Ground-state bootstrap of a loop of three Josephson junctions

Superconducting islands 1 and 2 and the ground, 0, are joined by the junctions 1–0 (area 0.5), 1–2 (flux phase π/2) and 2–0 (area 2). A junction of the default area, 1, has capacitance C and Josephson energy 15, in units of e²/2C. H = 4nᵀc⁻¹n + V, where c is the capacitance matrix in units of C, nⱼ = −i ∂/∂φⱼ counts Cooper pairs, with no cut-off, and
  V = −7.5 cos φ₁ − 30 cos φ₂ + 15 sin(φ₁ − φ₂).
Bound the ground energy E₀ on both sides.

Bounds, including derived ones, are rounded outwards (lower ones down, upper ones up). Gaps and growth factors come from the printed numbers.

Here c = [1.5, −1; −1, 3], so the charging energy is (24n₁² + 16n₁n₂ + 12n₂²)/7. For an angle θ, write i[H, θ] = 2κm with [θ, m] = i, and V′ = i[m, V]. The stationarity of m sin tθ is the recursion 2κt⟨m cos tθ m⟩ = ⟨V′ sin tθ⟩ − ½κt³⟨cos tθ⟩. For instance, at t = 1:
  θ = φ₁: κ = 24/7, m = (3n₁ + n₂)/3, V′ = 7.5 sin φ₁ + 10 sin φ₂ + 10 cos(φ₁ − φ₂)
    ⟨m cos θ m⟩ = (105 − 48⟨cos φ₁⟩ + 140⟨sin φ₂⟩ − 105⟨cos 2φ₁⟩ − 140⟨cos(φ₁ + φ₂)⟩ + 140⟨cos(φ₁ − φ₂)⟩ + 140⟨sin(2φ₁ − φ₂)⟩)/192
  θ = φ₁ − φ₂: κ = 20/7, m = 0.8n₁ − 0.2n₂, V′ = 6 sin φ₁ − 6 sin φ₂ + 15 cos(φ₁ − φ₂)
    ⟨m cos θ m⟩ = (42⟨cos φ₁⟩ + 42⟨cos φ₂⟩ − 20⟨cos(φ₁ − φ₂)⟩ − 42⟨cos(2φ₁ − φ₂)⟩ − 42⟨cos(φ₁ − 2φ₂)⟩ + 105⟨sin(2φ₁ − 2φ₂)⟩)/80
  θ = φ₂: κ = 12/7, m = (2n₁ + 3n₂)/3, V′ = 5 sin φ₁ + 30 sin φ₂ − 5 cos(φ₁ − φ₂)
    ⟨m cos θ m⟩ = (210 − 35⟨sin φ₁⟩ − 12⟨cos φ₂⟩ − 35⟨cos(φ₁ + φ₂)⟩ + 35⟨cos(φ₁ − φ₂)⟩ − 210⟨cos 2φ₂⟩ + 35⟨sin(φ₁ − 2φ₂)⟩)/48

For a real periodic F, H is the local energy ε = (H exp F)/exp F plus a positive form in the operators ∂ⱼ − ∂ⱼF. Take
  F = 0.6 cos φ₁ + 2.7 cos φ₂ − 1.2 sin(φ₁ − φ₂)
  ∂₁F = −0.6 sin φ₁ − 1.2 cos(φ₁ − φ₂)
  ∂₂F = −2.7 sin φ₂ + 1.2 cos(φ₁ − φ₂)
  ε = (−3123 − 1905 cos φ₁ + 648 sin φ₁ − 8880 cos φ₂ − 576 sin φ₂ + 216 cos 2φ₁ + 648 cos(φ₁ + φ₂) − 648 cos(φ₁ − φ₂) + 4050 sin(φ₁ − φ₂) + 2187 cos 2φ₂ − 576 sin(2φ₁ − φ₂) − 648 sin(φ₁ − 2φ₂) − 720 cos(2φ₁ − 2φ₂))/350
A sum of squares proves ε ≥ −38.9, so E₀ ≥ −38.9. With more harmonics,
  F = 0.6 cos φ₁ + 3.34 cos φ₂ − 1.67 sin(φ₁ − φ₂) − 0.15 cos 2φ₂ + 0.05 sin(φ₁ − 2φ₂) + 0.08 cos(2φ₁ − 2φ₂)
  ε = (−499943 − 190500 cos φ₁ + 113716 sin φ₁ − 779460 cos φ₂ − 80160 sin φ₂ + 22560 cos 2φ₁ + 80160 cos(φ₁ + φ₂) − 10020 sin(φ₁ + φ₂) − 80160 cos(φ₁ − φ₂) + 317920 sin(φ₁ − φ₂) + 298668 cos 2φ₂ + 1200 sin 2φ₂ − 10688 cos(2φ₁ − φ₂) − 80160 sin(2φ₁ − φ₂) − 7200 cos(φ₁ + 2φ₂) − 480 cos(φ₁ − 2φ₂) − 101556 sin(φ₁ − 2φ₂) − 60120 cos 3φ₂ − 107445 cos(2φ₁ − 2φ₂) + 1200 sin(2φ₁ − 2φ₂) + 23380 sin(φ₁ − 3φ₂) + 2700 cos 4φ₂ + 7680 cos(3φ₁ − 2φ₂) + 20708 cos(2φ₁ − 3φ₂) − 1200 sin(φ₁ − 4φ₂) − 26720 sin(3φ₁ − 3φ₂) − 1210 cos(2φ₁ − 4φ₂) + 960 sin(3φ₁ − 4φ₂) + 1280 cos(4φ₁ − 4φ₂))/35000
Now ε ≥ −38.25, so E₀ ≥ −38.25.

At level L, an operator O combines products of up to L of V's exponentials, and of up to L − 1 with one nⱼ. Every state has ⟨O†O⟩ ≥ 0, and the ground state is stationary and has ⟨O†[H, O]⟩ ≥ 0 too. The least and greatest ⟨H⟩ that they allow bound E₀, by exactly checked semidefinite duals. The gap is from the lower bound to the best trial energy, relative to the zero-point energy, E₀ − min V ≈ 9.88.

L | operators | lower, from ⟨O†O⟩ alone | lower | upper | gap | seconds
1 | 9 | −38.09 | −38.03 | none | 0.046 | 0.08
2 | 33 | −37.587 | −37.5764 | −36.95 | 1.9×10⁻⁴ | 1

Trial states give E₀ ≤ −36.30 (a product state) and E₀ ≤ −37.5745 (all |nⱼ| ≤ 15). With constraints left out at level 2:

restriction | lower | distance from the best trial energy grows by
no exponential multiplies an nⱼ | −37.632 | ×30
⟨O†[H, O]⟩ ≥ 0 only at level 1, stationarity kept | −37.586 | ×6.1
no product of two exponentials | −37.591 | ×8.7
no new operator uses φ₁ | −37.5783 | ×2.0
no new operator uses φ₂ | −37.5842 | ×5.1

The constraints bound other means too. The last two columns are uncertified.

mean of | certified at level 2, with ⟨H⟩ ≤ the trial energy | an optimum of ⟨O†O⟩ ≥ 0 at level 1 | product state
cos φ₁ | [0.46512, 0.46537] | 0.47 | 0.50
sin(φ₁ − φ₂) | [−0.78557, −0.78516] | −0.79 | −0.70
cos φ₂ | [0.90246, 0.90258] | 0.90 | 0.91
n₁² | [0.8405, 0.8433] | 0.73 | 0.72
n₁n₂ | [−0.6047, −0.6028] | −0.53 | 0 within 10⁻⁴
cos(φ₁ − φ₂) | [0.34053, 0.34072] | 0.34 | 0.34
n₂² | [1.9039, 1.9057] | 1.74 | 1.66

With a flux phase of 0 on junction 1–2 instead, level 2 and a trial state put E₀ in [−41.8681, −41.8659], lower by at least 4.28. With a flux phase of π on junction 1–2 instead, level 2 and a trial state put E₀ in [−30.0320, −30.0262], higher by at least 7.54. The harmonic approximation min V + ½Σω, with min V ≈ −47.456 and ω ≈ 9.68, 10.74, gives −37.246, which is provably too high.